A correlation in the three-state Potts ferromagnet on the bilayer honeycomb lattice with two types of bond

The infinite bilayer honeycomb lattice has sites A, B, C and D in each cell (x,y). With a bare letter meaning cell 0, the bonds of type 1 are the translates of A–B, A–C, A–C(−1,0), A–C(0,−1), B–D, B–D(−1,0) and B–D(0,−1); those of type 2 are the translates of C–D. Each site has one of the colours a, b, c, and δᵢⱼ is 1 for equal colours and 0 otherwise. The Boltzmann weight has a factor (3/2)^δᵢⱼ for each bond of type 1 and 2^δᵢⱼ for each bond of type 2. Bound ⟨δᵢⱼ⟩ on sites B and D(0,−1), averaged over the lattice's symmetries, in any periodic Gibbs state.

Bounds are rounded outwards (lower ones down, upper ones up), and the gaps between them come from the printed numbers.

Averaging over lattice symmetries and permuting the colours keeps a state Gibbs. In a Gibbs state any finite set of free sites has Boltzmann probabilities given its boundary (the Dobrushin–Lanford–Ruelle equations), but the boundary's distribution is unknown. So any quantity's average lies between its least and greatest conditional mean, and terms that average to zero by symmetry may be added to it first. The tables give these conditional means, with one boundary state for each distinct row of means, and in each ⟨X⟩ is the wanted average.

Let site 0 = A be free, with the boundary 1 = B, 2 = C, 3 = C(−1,0), 4 = C(0,−1). Take X = (δ₀₂ + δ₀₃ + δ₀₄)/3.
boundary | odds a:b:c | X
aaaa | 81:16:16 | 81/113
aaab | 27:12:8 | 22/47
aabb | 9:9:4 | 9/22
aabc | 3:2:2 | 1/3
abbb | 12:27:8 | 27/47
abbc | 2:3:2 | 8/21
X is least at aabc, so ⟨X⟩ ≥ 1/3. X is greatest at aaaa, so ⟨X⟩ ≤ 81/113.

Let sites 0 = C(−1,0) and 1 = A be free, with the boundary 2 = A(−1,0), 3 = A(−1,1), 4 = D(−1,0), 5 = B, 6 = C, 7 = C(0,−1). Take X = δ₀₁, Y = (δ₀₂ + δ₀₃)/2, V = δ₁₄ and W = (δ₂₄ + δ₃₄)/2. By symmetry ⟨X⟩ = ⟨Y⟩ and ⟨V⟩ = ⟨W⟩.
boundary | X | Y | V | W | X − (5/14)(X − Y) − (1/44)(V − W) | X − (1/37)(X − Y) + (1/7)(V − W)
aaaaaa | 0.59225 | 0.73008 | 135/199 | 1 | 0.649 | 0.55003
aaaaab | 303/595 | 423/595 | 9/17 | 1 | 0.592 | 0.447
aaaabb | 120/287 | 198/287 | 15/41 | 1 | 0.530 | 0.335
aaaabc | 3/7 | 9/13 | 5/13 | 1 | 0.537 | 0.348
aaabbb | 71/210 | 47/70 | 2/9 | 1 | 0.475 | 0.236
aaabbc | 99/280 | 27/40 | 1/4 | 1 | 0.485 | 0.255
aabaaa | 339/715 | 339/715 | 80/429 | 0 | 0.470 | 0.501
aabaab | 435/943 | 423/943 | 300/943 | 0 | 0.450 | 0.506
aabaac | 411/935 | 423/935 | 40/187 | 0 | 0.439 | 0.470
aababb | 213/470 | 99/235 | 45/94 | 0 | 0.431 | 0.521
aababc | 3/7 | 3/7 | 50/147 | 0 | 0.421 | 0.477
aabacc | 183/460 | 99/230 | 5/23 | 0 | 0.405 | 0.430
aabbbb | 0.452 | 0.398 | 0.635 | 0 | 0.418 | 0.541
aabbbc | 66/155 | 63/155 | 15/31 | 0 | 0.408 | 0.494
aabbcc | 20/51 | 7/17 | 50/153 | 0 | 0.392 | 0.439
aabccc | 0.35707 | 0.41268 | 8/41 | 0 | 0.372 | 0.386
abaaaa | 303/574 | 120/287 | 27/41 | 1/2 | 0.485 | 0.548
abaaab | 40/83 | 69/166 | 42/83 | 1/2 | 0.458 | 0.481
abaaac | 117/248 | 51/124 | 63/124 | 1/2 | 0.450 | 0.471
abaabb | 71/163 | 135/326 | 56/163 | 1/2 | 0.431 | 0.413
abaabc | 3/7 | 9/22 | 4/11 | 1/2 | 0.425 | 0.409
abaacc | 9/22 | 195/484 | 42/121 | 1/2 | 0.410 | 0.387
ababbb | 0.399 | 0.414 | 0.205 | 1/2 | 0.411 | 0.357
ababbc | 189/481 | 393/962 | 112/481 | 1/2 | 0.405 | 0.355
ababcc | 90/239 | 96/239 | 56/239 | 1/2 | 0.392 | 0.339
abaccc | 189/536 | 0.395 | 14/67 | 1/2 | 0.374 | 0.312
abcaaa | 411/997 | 0.31143 | 192/997 | 0 | 0.37186 | 0.437
abcaab | 61/147 | 13/42 | 32/147 | 0 | 0.372 | 0.443
abcaac | 189/443 | 267/886 | 144/443 | 0 | 0.375 | 0.470
abcabc | 3/7 | 3/10 | 12/35 | 0 | 0.375 | 0.474
abcacc | 99/223 | 129/446 | 108/223 | 0 | 0.378 | 0.509
abcccc | 117/254 | 141/508 | 81/127 | 0 | 0.381 | 0.547
X − (5/14)(X − Y) − (1/44)(V − W) is least at abcaaa, so ⟨X⟩ ≥ 0.3718. X − (1/37)(X − Y) + (1/7)(V − W) is greatest at aaaaaa, so ⟨X⟩ ≤ 0.5501.

Using every such identity gives a linear program for the boundary states' probabilities. Each row below adds one set of free sites, which replaces any that it contains. Gaps are relative to |⟨δᵢⱼ⟩ − 1/3|, the distance from random states, which is 0.100 at the Monte Carlo estimate ⟨δᵢⱼ⟩ ≈ 0.433.
region added | unknowns | ⟨δᵢⱼ⟩ ≥ | ⟨δᵢⱼ⟩ ≤ | gap | time
each single site | 12 | 0.333 | 0.706 | 373% | 0.01 s
C(−1,0), A | 70 | 0.394 | 0.507 | 113% | 0.02 s
A, B | 92 | 0.397 | 0.503 | 106% | 0.02 s
C, D | 114 | 0.399 | 0.503 | 104% | 0.04 s
C(−1,0), A, B | 218 | 0.410 | 0.474 | 64% | 0.09 s
C(−1,0), D(−1,0), A | 392 | 0.412 | 0.472 | 60% | 0.3 s
C(−1,0), D(−1,0), A, B | 314 | 0.412 | 0.472 | 60% | 0.2 s

In row 6, the range is [0.374, 0.556] from one region and its own symmetries alone, the same with identities between single sites and [0.409, 0.473] with those between pairs. With the weight (3/2)^(δᵢⱼ) changed to w^(δᵢⱼ), row 6 gives [0.361, 0.367] at w = 8/7, [0.379, 0.395] at w = 5/4, [0.453, 0.660] at w = 2 and [0.490, 0.902] at w = 3.